Bounds on the pair-binding energy of a six-site cluster with nine bonds in the attractive Hubbard model

The six sites have one orbital each, and the nine bonds are 1–2–3–4, 1–3, 1–4, 2–4, 2–6, 3–5 and 3–6. The Hamiltonian is H = −t Σ hᵢⱼ + U Σ nᵢ↑nᵢ↓, where hᵢⱼ = Σσ (c†ᵢσ cⱼσ + h.c.) hops along a bond. Here t = 1 and U = −8, so energies are in units of t.

E(N) is the lowest energy of this finite lattice model with N electrons and any spin. We bound Δ = E(8) + E(6) − 2E(7).

Bounds are rounded outwards (lower ones down, upper ones up). Differences and percentages come from the printed numbers.

The one-electron levels are −3.4037, −0.4897, −0.2512, 1, 1.2827 and 1.8619, so seven free electrons leave an open shell, with one in the orbital at 1. Site by site, the frontier orbital is (0.71, 0, 0, −0.71, 0, 0) at 1.

energy | N = 6 | N = 7 | N = 8 | second difference
free electrons | −8.2892 | −7.2892 | −6.2892 | 0.0000
least interaction energy | −24 | −24 | −32 | −8
best determinant found (upper bounds) | −25.767 | −27.417 | −33.722 | −4.655
numerical eigenvector (upper bounds) | −26.709 | −28.037 | −34.180 | −4.815

The numerical eigenvectors have spins 0, 1/2 and 0. To prove Δ < 0, a lower bound on E(7) must exceed the mean of its neighbours' upper bounds, −30.4445. For each N we minimize ⟨H⟩ over moments for which ⟨A†B⟩ is a positive semidefinite matrix and ⟨A†(Σnᵢ − N)⟩ = 0, averaging over the symmetry (1↔4), and verify the dual solution in interval arithmetic. For N = 7 every multiplet has a member with total Sᶻ = ½, so that is fixed too. At odd N, operators that lead to an impossible sector are set to annihilate the state. Rung 0 draws A and B from 1, cᵢσ, nᵢ, nᵢ↑nᵢ↓, cᵢ↑cᵢ↓ and the spins Sᵢ, and each later rung adds a family, all together with adjoints, spin-rotated images and i ↔ j.

rung | added | most moments | seconds | E(6) ≥ | E(7) ≥ | E(8) ≥ | Δ ≥ | Δ ≤
0 | – | 155 | 0.1 | −32.290 | −31.290 | −38.290 | −14.506 | 1.691
1 | nᵢ↓cᵢ↑ on the 6 sites | 219 | 0.2 | −27.368 | −28.875 | −34.727 | −6.021 | −3.139
2 | c†ⱼ↓cᵢ↑cᵢ↓ on the 9 bonds | 513 | 0.4 | −27.154 | −28.592 | −34.543 | −5.623 | −3.705
3 | nᵢcⱼ↑ on the 9 bonds | 847 | 1.0 | −26.759 | −28.196 | −34.208 | −4.893 | −4.497
4 | c†ᵢσ cⱼσ′ and cᵢσ cⱼσ′ on the 9 bonds | 1087 | 1.9 | −26.759 | −28.187 | −34.208 | −4.893 | −4.515
5 | c†ₖ↓cᵢ↑cᵢ↓ on the 6 pairs i, k two bonds apart | 1403 | 3.1 | −26.744 | −28.158 | −34.202 | −4.872 | −4.573
6 | nᵢcₖ↑ on the 6 pairs i, k two bonds apart | 1549 | 5.0 | −26.735 | −28.134 | −34.195 | −4.856 | −4.621
7 | Sᶻᵢcⱼ↑ + S⁻ᵢcⱼ↓ on the 9 bonds | 2209 | 12 | −26.728 | −28.096 | −34.188 | −4.842 | −4.697

Rung 1 is the first to prove Δ < 0, so no chemical potential makes N = 7 the ground state. Moving one electron between two separate copies that hold 7 each lowers their total energy by 4.697 to 4.842. Rung 7 shows that the determinants' −4.655 is too high. The last brackets on the three energies are 0.019, 0.059 and 0.008 wide, which makes that on Δ 0.145 wide, or 3.0% of the trial states' |Δ|.

Rung 7 gives these bounds when it is told less about the sector. With only the mean number fixed, it admits an equal mixture of 6 and 8 electrons, so no list of operators could prove Δ < 0.

rung 7 with | E(6) ≥ | E(7) ≥ | E(8) ≥ | Δ ≥ | Δ ≤
no condition on Sᶻ | −26.728 | −30.486 | −34.188 | −4.842 | 0.083
only ⟨Σnᵢ⟩ = N | −26.729 | −30.503 | −34.190 | −4.845 | 0.117

These are some of the last rung's uncertified moments, with the symmetry-averaged trial states' in brackets.

moment | N = 6 | N = 7 | N = 8
⟨n₁⟩ | 0.776 (0.764) | 1.105 (1.186) | 1.527 (1.528)
⟨n₂⟩ | 0.547 (0.532) | 0.626 (0.398) | 0.766 (0.756)
⟨n₃⟩ | 0.532 (0.508) | 0.606 (0.481) | 0.575 (0.567)
⟨n₅⟩ | 1.813 (1.846) | 1.853 (1.901) | 1.881 (1.889)
⟨n₆⟩ | 1.557 (1.586) | 1.703 (1.848) | 1.724 (1.732)
Σ⟨nᵢ↑nᵢ↓⟩ | 2.699 (2.697) | 2.877 (2.868) | 3.795 (3.795)

Around other electron numbers, rung 7 gives:

N | E(N) ≥ | E(N) ≤ | Δ ≥ | trial Δ | Δ ≤
3 | −12.260 | −12.257 | – | – | –
4 | −18.639 | −18.616 | 4.531 | 4.586 | 4.632
5 | −20.441 | −20.389 | −4.589 | −4.547 | −4.443
6 | −26.728 | −26.709 | 4.881 | 4.992 | 5.030
7 | −28.096 | −28.037 | −4.842 | −4.815 | −4.697
8 | −34.188 | −34.180 | 5.202 | 5.266 | 5.282
9 | −35.062 | −35.057 | −5.309 | −5.300 | −5.290
10 | −41.235 | −41.234 | – | – | –